The ground-state spin of spins 1/2 and 1 on a gyroelongated pentagonal pyramid

Sites 1…5 have spin s = 1/2; sites 6…11 have spin s = 1. H = Σ J Sᵢ·Sⱼ over 25 bonds:
J = 3 on 6–7, 6–10, 7–8, 8–9, 9–10
J = 2 on the path 1–2–…–6, 1–5, 1–6, 1–7, 1–11, 2–7, 2–8, 2–11, 3–8, 3–9, 3–11, 4–9, 4–10, 4–11, 5–10, 5–11
Without diagonalizing, which total spin from 1/2 to 17/2 has the least energy E(S)? M is the total Sᶻ.

Bounds are rounded outwards (lower ones down, upper ones up). Differences and the percentage come from the printed bounds.

Lieb–Mattis fails on the loop 1–2–7–1, with its 3 antiferromagnetic bonds. A best collinear state turns 2, 4, 5, 6, 8 down and frustrates 1–7, 1–11, 2–8, 3–9, 3–11, 4–5, 5–6, 9–10, for an energy −32.5 + 2×9.5 = −13.5 and |M| = 3/2. Others tie with it at |M| = 1/2.

S(A) sums the spins on the sites A, and a ⊗ b → c gives the sizes of two spins and of their sum. In a coupled state Sᵢ acts as gᵢS(A) (projection theorem), with g = 1 at first. Joining A to B adds the energy K times the product S(A)·S(B), where K = Σ J gᵢgⱼ over the bonds between them:
  Align S(1,3) to 1: g = 1/2.
  Align S(2,6) to 3/2: g = 1/3 for s = 1/2 and 2/3 for s = 1.
  Align S(5,9) to 3/2: g = 1/3 for s = 1/2 and 2/3 for s = 1.
  S₄ with S₁₁, 1/2 ⊗ 1 → 1/2: product (0.75 − 0.75 − 2)/2 = −1, K = 2, energy −2; g scales by (0.75 − 1)/0.75 = −1/3 and 4/3.
  S(1,3) with S(4,11), 1 ⊗ 1/2 → 1/2: product (0.75 − 2 − 0.75)/2 = −1, K = 2×2×(1/2)×(4/3) + 2×(−1/3)×(1/2) = 7/3, energy −7/3; g scales by (2 − 1)/0.75 = 4/3 and −1/3.
  S(1,3,4,11) with S(2,6), 1/2 ⊗ 3/2 → 1: product (2 − 0.75 − 3.75)/2 = −1.25, K = 2×2×(1/3)×(2/3) + 2×(2/3)×(2/3) + 2×(−4/9)×(1/3) = 40/27, energy −50/27; g scales by (0.75 − 1.25)/2 = −1/4 and 5/4.
  S(5,9) with S₁₀, 3/2 ⊗ 1 → 1/2: product (0.75 − 3.75 − 2)/2 = −2.5, K = 2×(1/3) + 3×(2/3) = 8/3, energy −20/3; g scales by (3.75 − 2.5)/0.75 = 5/3 and −2/3.
  S(5,9,10) with S₈, 1/2 ⊗ 1 → 1/2: product (0.75 − 0.75 − 2)/2 = −1, K = 3×(10/9) = 10/3, energy −10/3; g scales by (0.75 − 1)/0.75 = −1/3 and 4/3.
  S(1,2,3,4,6,11) with S(5,8,9,10), 1 ⊗ 1/2 → 3/2: product (3.75 − 2 − 0.75)/2 = 0.5, K = 523/486, energy 523/972; g scales by (2 + 0.5)/3.75 = 2/3 and 1/3.
  S(1…6,8,9,10,11) with S₇, 3/2 ⊗ 1 → 1/2: product (0.75 − 3.75 − 2)/2 = −2.5, K = 2×(−1/9) + 2×(5/18) + 3×(5/9) + 3×(4/9) = 10/3, energy −25/3.
So min E ≤ −2 − 7/3 − 50/27 − 20/3 − 10/3 + 523/972 − 25/3 < −23.980, with S = 1/2. A matrix-product state certifies E(1/2) ≤ −27.245. Any sector with a lower bound above that is out.

Split H − 8M into solvable pieces, whose minima add up to a lower bound. M′ is a piece's own M:
  0.9 S₁·S₂ − 0.9M′ is least at 1/2 ⊗ 1/2 → 0: 0.9×(−0.75) − 0.9×0 = −0.675; likewise S₁·S₅, S₂·S₃, S₃·S₄ and S₄·S₅
  S₆·S₇ − M′ is least at 1 ⊗ 1 → 0: −2 − 1×0 = −2; likewise S₆·S₁₀, S₇·S₈, S₈·S₉ and S₉·S₁₀
  0.05 S₁·S(2,5) is least at 1/2 ⊗ 1 → 1/2: 0.05×(−1) = −0.05; likewise S₂·S(1,3), S₃·S(2,4), S₄·S(3,5) and S₅·S(1,4)
  0.5 S(1,2,11)² − 1.6M′ is least at spin 1: 0.5×2 − 1.6×1 = −0.6; likewise S(1,5,11)², S(2,3,11)², S(3,4,11)² and S(4,5,11)²
  S(1,6,7)² − 3M′ is least at spin 1/2: 0.75 − 3×(1/2) = −0.75; likewise S(2,7,8)², S(3,8,9)², S(4,9,10)² and S(5,6,10)²
Bonds in several pieces get their full J: 1 + 0.9 + 2×0.05 = 2 on 1–2; 2×1 = 2 on 1–11; 2 + 1 = 3 on 6–7 (and bonds equivalent by symmetry). The pieces' fields total 3 + 2×1.6 + 2×0.9 = 8 on 1…5; 2×3 + 2×1 = 8 on 6…10; 5×1.6 = 8 on 11. Subtract the squares' s(s+1) terms, 32.5. The sum is −5×0.675 − 5×2 − 5×0.05 − 5×0.6 − 5×0.75 − 32.5 = −52.875, so at M = S, E(S) ≥ −52.875 + 8S. That reaches −27.245 at S ≈ 3.20, and excludes S ≥ 7/2.

A moment bound minimizes ⟨H⟩ requiring only ⟨O†O⟩ ≥ 0 for spin polynomials O of a given degree (at degree 3, scalars and vectors on connected sites), and that S² acts as S(S+1) in the moments used. Optimality adds two facts about a sector's lowest state: ⟨[H, Sᵢ·Sⱼ×Sₖ]⟩ = 0, and ⟨[O, [H, O]]⟩ ≥ 0 for O = Σ c Sᵢ·Sⱼ. Certified bounds on E(S) (costs are for S = 1/2), with a dash where one wasn't run:
S | multiplets | degree 1 (9 moments, <0.1 s) ≥ | degree 2 (158, 0.1 s) ≥ | + optimality (158, 0.2 s) ≥ | + degree 3 (1191, 2 s) ≥ | trial ≤
1/2 | 628 | −40.158 | −28.732 | −28.521 | −27.795 | −27.245
3/2 | 980 | −38.395 | −26.782 | −26.518 | −25.889 | −25.122
5/2 | 965 | −35.182 | −23.216 | – | – | –
The spins not listed are already excluded.

Degree 1 removes none; degree 2 removes S = 3/2 and 5/2. E(1/2) is enclosed to 0.55 (2.0% of 27.245). So the ground state has S = 1/2. The lowest level of another spin lies between −25.889 + 27.245 = 1.356 and −25.122 + 27.795 = 2.673 higher.

Uncertified, symmetrized ⟨Sᵢ·Sⱼ⟩ at S = 1/2 in the last relaxation (trial state in brackets), for one bond of each symmetry class: −0.20 (−0.26) on 1–2, −0.21 (−0.19) on 1–6, −0.37 (−0.28) on 1–11, −1.20 (−1.20) on 6–7.